Random isotopes in a harmonic chain with third neighbours: the zero-point energy

Atoms of mass 1 on the infinite chain with third neighbours (short bonds join i to i + 1, and long bonds i to i + 3) have one displacement x each. A site has 2 short bonds and 2 long bonds. A bond costs ½K(x_i − x_j)², with K = 10 (short) and 1 (long), and each site has a tether 20x². Independently, with probability 1/3, each atom has its mass multiplied by 4.
Bound the quantum ground-state energy per atom, e, with ħ = 1.

Bounds and ranges, including those in percent, are rounded outwards (lower ends down, upper ends up). Gaps and other percentages come from the printed bounds.

Let ξ = 1 or 1/4 be the factor on an atom's inverse mass, so that ξ_k = ⟨ξᵏ⟩ = 3/4, 11/16, 43/64, 171/256. With D the force-constant matrix in mass-weighted coordinates, e = ½ tr √D per atom. This is 3.910367 to 3.910368 if every ξ = 1, and 1.955183 to 1.955184 if every ξ = 1/4. It is jointly concave in the ξ's and, as a trace norm, jointly convex in their square roots. By Jensen's inequality, the uniform crystal with ξ = 3/4 gives e ≤ 3.387, and that with ξ = 25/36 = ⟨√ξ⟩² gives e ≥ 3.258. The latter is also the energy of two pure domains, up to rounding.

At most μ₀ = 1 mode per atom can have ω > 0. The moments μ_k = tr Dᵏ per atom are sums over closed walks on the atoms. Staying has the weight 62/m, and stepping along a bond −K/m. Using one atom j times brings a factor ξ_j:
μ₁ = 62ξ₁ = 93/2
μ₂ = 3844ξ₂ + 202ξ₁² = 22051/8
μ₃ = 238328ξ₃ + 37572ξ₁ξ₂ = 2871995/16
μ₄ = 14776336ξ₄ + 3105952ξ₁ξ₃ + 1572978ξ₂² + 41604ξ₁²ξ₂ + 8800ξ₁⁴ ≈ 1.219759×10⁷

Now 2e sums ω over the modes, and μ_k sums ω²ᵏ. By Hölder's inequality, e ≤ ½√(μ₀μ₁) ≤ 3.4096 and e ≥ ½√(μ₁³/μ₂) ≥ 3.0198. Polynomials that are nonnegative for ω ≥ 0 and have no odd power beyond ω, summed over the modes, do better:
(ω − 4)²(ω − 8)²(ω² + 24ω + 176) = ω⁶ − 192ω⁴ + 19200ω² − 110592ω + 180224 ≥ 0, so 221184e ≤ 180224μ₀ + 19200μ₁ − 192μ₂ + μ₃, or e ≤ 3.2702.
ω(ω − 6)²(ω − 8)²(61ω³ + 1708ω² + 17236ω + 65856) = 61ω⁸ − 12776ω⁶ + 1033936ω⁴ − 48798720ω² + 151732224ω ≥ 0, so 303464448e ≥ 48798720μ₁ − 1033936μ₂ + 12776μ₃ − 61μ₄, or e ≥ 3.1913.

Such polynomials with n double roots need the moments up to μ_2n, and the best roots are Gauss nodes. The moments are exact, from an expansion in the fluctuations of ξ with the listed number of terms.
n | μ_2n/μ_(2n−1) | terms | e ≥ | e ≤ | gap/upper bound | seconds from n − 1 to n
2 | 68.0 | 362 | 3.203 | 3.269 | 2.0% | 0.003
3 | 71.2 | 1830 | 3.2548 | 3.2601 | 0.16% | 0.005
4 | 73.4 | 8228 | 3.25887 | 3.25974 | 0.027% | 0.02
5 | 75.0 | 33136 | 3.259402 | 3.259656 | 0.0078% | 0.07
6 | 76.2 | 130284 | 3.259614 | 3.259643 | 0.00089% | 0.3
7 | 77.1 | 482594 | 3.259635 | 3.259642 | 0.00021% | 1
In all, 3.259635 ≤ e ≤ 3.259642.

The random mixture lies 0.030% to 0.031% above two pure domains, so zero-point motion strictly favours demixing. At other probabilities, with n = 7:
probability | μ₁ | μ₂ | e ≥ | e ≤ | excess over domains
0.1 | 57.35 | 3656.5 | 3.715253 | 3.715256 | 0.010% to 0.011%
0.25 | 50.375 | 3076.4 | 3.422413 | 3.422418 | 0.024% to 0.025%
0.5 | 38.75 | 2121.0 | 2.933890 | 2.933901 | 0.037% to 0.039%
0.75 | 27.125 | 1179.9 | 2.444815 | 2.444822 | 0.034% to 0.035%
0.9 | 20.15 | 621.96125 | 2.151102 | 2.151106 | 0.018% to 0.019%